The order of the low levels of He₄⁶⁺ (line, R = 0.8 bohr)

Two electrons move in the continuum around fixed nuclei: He(1), He(2), He(3) and He(4) lie on a line in that order, with spacing R, where R = 0.8. In atomic units Ĥ = h₁ + h₂ + 1/r₁₂, with h = −∇²/2 − 2/r_He(1) − 2/r_He(2) − 2/r_He(3) − 2/r_He(4). Energies omit the nuclear repulsion, 3·4/0.8 + 2·4/1.6 + 4/2.4 ≈ 21.667. The point group is D∞h, of whose rotations about the z axis only multiples of 45° are used to sort the states. Levels are numbered 1¹Σg⁺, 2¹Σg⁺, … in each sector. How much of their order can be proved?

Bounds are rounded outwards (lower ones down, upper ones up). Gaps come from the printed numbers.

The states of h below −1.6 are counted by the eigenvalues above 1 of its Birman–Schwinger kernel. Expanding that in 2024 Sturmians, with a bound on the rest, shows that eigenvalue number 28 is at most 0.978, so there are only 27: 5×σg + 4×σu + 3×πu + 2×πg + 2×δg + δu + φu. Gaussian orbitals |i⟩ approximate those, and πu + σu + σg + πg more allow for correlation. Bounds on their residuals prove h ≥ Σ eᵢ|i⟩⟨i| − 1.6(1 − P), where P projects on all 33. These are the main ones used below, with their radius about the centre of charge, their mean inverse distance from each kind of centre (which shows where they sit) and their e:

orbital | √⟨r²⟩ | ⟨1/r_He(1)⟩ | ⟨1/r_He(2)⟩ | e
1σg | 0.744 | 0.97 | 1.89 | −8.484
1σu | 1.07 | 1.29 | 1.38 | −6.971
2σg | 1.32 | 1.35 | 1.07 | −5.263
1πu | 1.22 | 0.71 | 0.99 | −4.468
2σu | 1.6 | 0.96 | 1.17 | −3.664
3σg | 1.7 | 0.62 | 0.78 | −3.508
1πg | 1.6 | 0.72 | 0.75 | −3.310
1δg | 1.9 | 0.52 | 0.62 | −2.708

Without repulsion a configuration has its bare energy, the sum of its e. A state with an electron outside P is only known to lie above −8.484 − 1.6 = −10.084, a ceiling on every bound from these orbitals. Bazley's projection restores part of the repulsion: by Cauchy–Schwarz, 1/r₁₂ is at least the operator that is (Q r₁₂ Q)⁻¹ on a set Q of configurations and 0 elsewhere, so that replacement lowers every level. Here Q holds all 1089 products, and the true Ĥ in the same space gives upper bounds (38 s). Each gap is relative to the level's distance below the one-electron ion at −8.482.

level | leading configuration (uncertified) | its bare energy | lower | upper | gap
1¹Σg⁺ | (1σg)² 97% | −8.484 − 8.484 = −16.968 | −15.750 | −15.669 | 1.1%
1³Σu⁺ | 1σg 1σu 99% | −8.484 − 6.971 = −15.455 | −14.699 | −14.677 | 0.36%
1¹Σu⁺ | 1σg 1σu 97% | −8.484 − 6.971 = −15.455 | −14.224 | −14.107 | 2.1%
2¹Σg⁺ | (1σu)² 67% | −6.971 − 6.971 = −13.942 | −13.099 | −13.020 | 1.7%
1³Σg⁺ | 1σg 2σg 99% | −8.484 − 5.263 = −13.747 | −13.000 | −12.957 | 0.96%
3¹Σg⁺ | 1σg 2σg 69% | −8.484 − 5.263 = −13.747 | −12.686 | −12.486 | 5.0%
1³Πu | 1σg 1πu 98% | −8.484 − 4.468 = −12.952 | −12.170 | −12.147 | 0.63%
1¹Πu | 1σg 1πu 97% | −8.484 − 4.468 = −12.952 | −12.044 | −11.987 | 1.6%
2³Σu⁺ | 1σu 2σg 88% | −6.971 − 5.263 = −12.234 | −11.604 | −11.556 | 1.6%
2¹Σu⁺ | 1σg 2σu 58% | −8.484 − 3.664 = −12.148 | −11.469 | −11.353 | 4.0%
3³Σu⁺ | 1σg 2σu 86% | −8.484 − 3.664 = −12.148 | −11.416 | −11.373 | 1.5%
2³Σg⁺ | 1σg 3σg 98% | −8.484 − 3.508 = −11.992 | −11.361 | −11.344 | 0.59%
4¹Σg⁺ | 1σg 3σg 96% | −8.484 − 3.508 = −11.992 | −11.321 | −11.280 | 1.5%
1¹Πg | 1σg 1πg 87% | −8.484 − 3.310 = −11.794 | −11.166 | −11.141 | 0.94%
1³Πg | 1σg 1πg 95% | −8.484 − 3.310 = −11.794 | −11.160 | −11.134 | 0.98%
3¹Σu⁺ | 1σu 2σg 52% | −6.971 − 5.263 = −12.234 | −11.066 | −10.927 | 5.7%
2³Πg | 1σu 1πu 96% | −6.971 − 4.468 = −11.439 | −10.706 | −10.681 | 1.1%
1³Δg | 1σg 1δg 97% | −8.484 − 2.708 = −11.192 | −10.643 | −10.608 | 1.6%
1¹Δg | 1σg 1δg 97% | −8.484 − 2.708 = −11.192 | −10.639 | −10.599 | 1.9%
2¹Πg | 1σu 1πu 85% | −6.971 − 4.468 = −11.439 | −10.633 | −10.579 | 2.6%

The same calculation puts every other level at −10.522 or above, so exactly 7·1 + 4·2 + 5·3 + 4·6 = 54 states lie lower, counting each level's spin and spatial degeneracy. The proved order is 1¹Σg⁺ < 1³Σu⁺ < 1¹Σu⁺ < 2¹Σg⁺ < 1³Σg⁺ < 3¹Σg⁺ < 1³Πu < 1¹Πu < 2³Σu⁺ < {2¹Σu⁺, 3³Σu⁺, 2³Σg⁺} < 4¹Σg⁺ < {1¹Πg, 1³Πg} < 3¹Σu⁺ < 2³Πg < {1³Δg, 1¹Δg, 2¹Πg}, with chains of overlapping enclosures in braces. Within braces, 3³Σu⁺ lies below 2³Σg⁺. Repulsion puts 1³Πg below 3¹Σu⁺, although 1σg 1πg starts 0.440 above 1σu 2σg.

Separate Temple–Lehmann bounds with correlated Gaussians narrow 1¹Σg⁺ to [−15.6771764, −15.6771605], 1³Σu⁺ to [−14.6788083, −14.6787916] and 1¹Σu⁺ to [−14.1217955, −14.1217663].

Where one configuration makes up at least half of both a triplet and a singlet of the same symmetry, the best of these enclosures test Hund's rule. The means are those of the pure configuration in each spin:

configuration | levels | ⟨r₁₂⟩ | ⟨1/r₁₂⟩ | singlet − triplet | lower level
1σg 1σu | 1³Σu⁺, 1¹Σu⁺ | 1.45, 0.923 | 0.797, 1.45 | [0.5569961, 0.5570420] | triplet
1σg 2σg | 1³Σg⁺, 3¹Σg⁺ | 1.43, 1.33 | 0.806, 1.13 | [0.271, 0.514] | triplet
1σg 1πu | 1³Πu, 1¹Πu | 1.41, 1.24 | 0.831, 1.04 | [0.103, 0.183] | triplet
1σu 2σg | 2³Σu⁺, 3¹Σu⁺ | 1.84, 1.16 | 0.705, 1.25 | [0.490, 0.677] | triplet
1σg 2σu | 3³Σu⁺, 2¹Σu⁺ | 1.60, 1.56 | 0.783, 1.03 | [−0.096, 0.063] | undecided
1σg 3σg | 2³Σg⁺, 4¹Σg⁺ | 1.72, 1.70 | 0.668, 0.753 | [0.023, 0.081] | triplet
1σg 1πg | 1³Πg, 1¹Πg | 1.69, 1.67 | 0.697, 0.755 | [−0.032, 0.019] | undecided
1σu 1πu | 2³Πg, 2¹Πg | 1.52, 1.50 | 0.767, 0.854 | [0.048, 0.127] | triplet
1σg 1δg | 1³Δg, 1¹Δg | 1.91, 1.90 | 0.605, 0.623 | [−0.031, 0.044] | undecided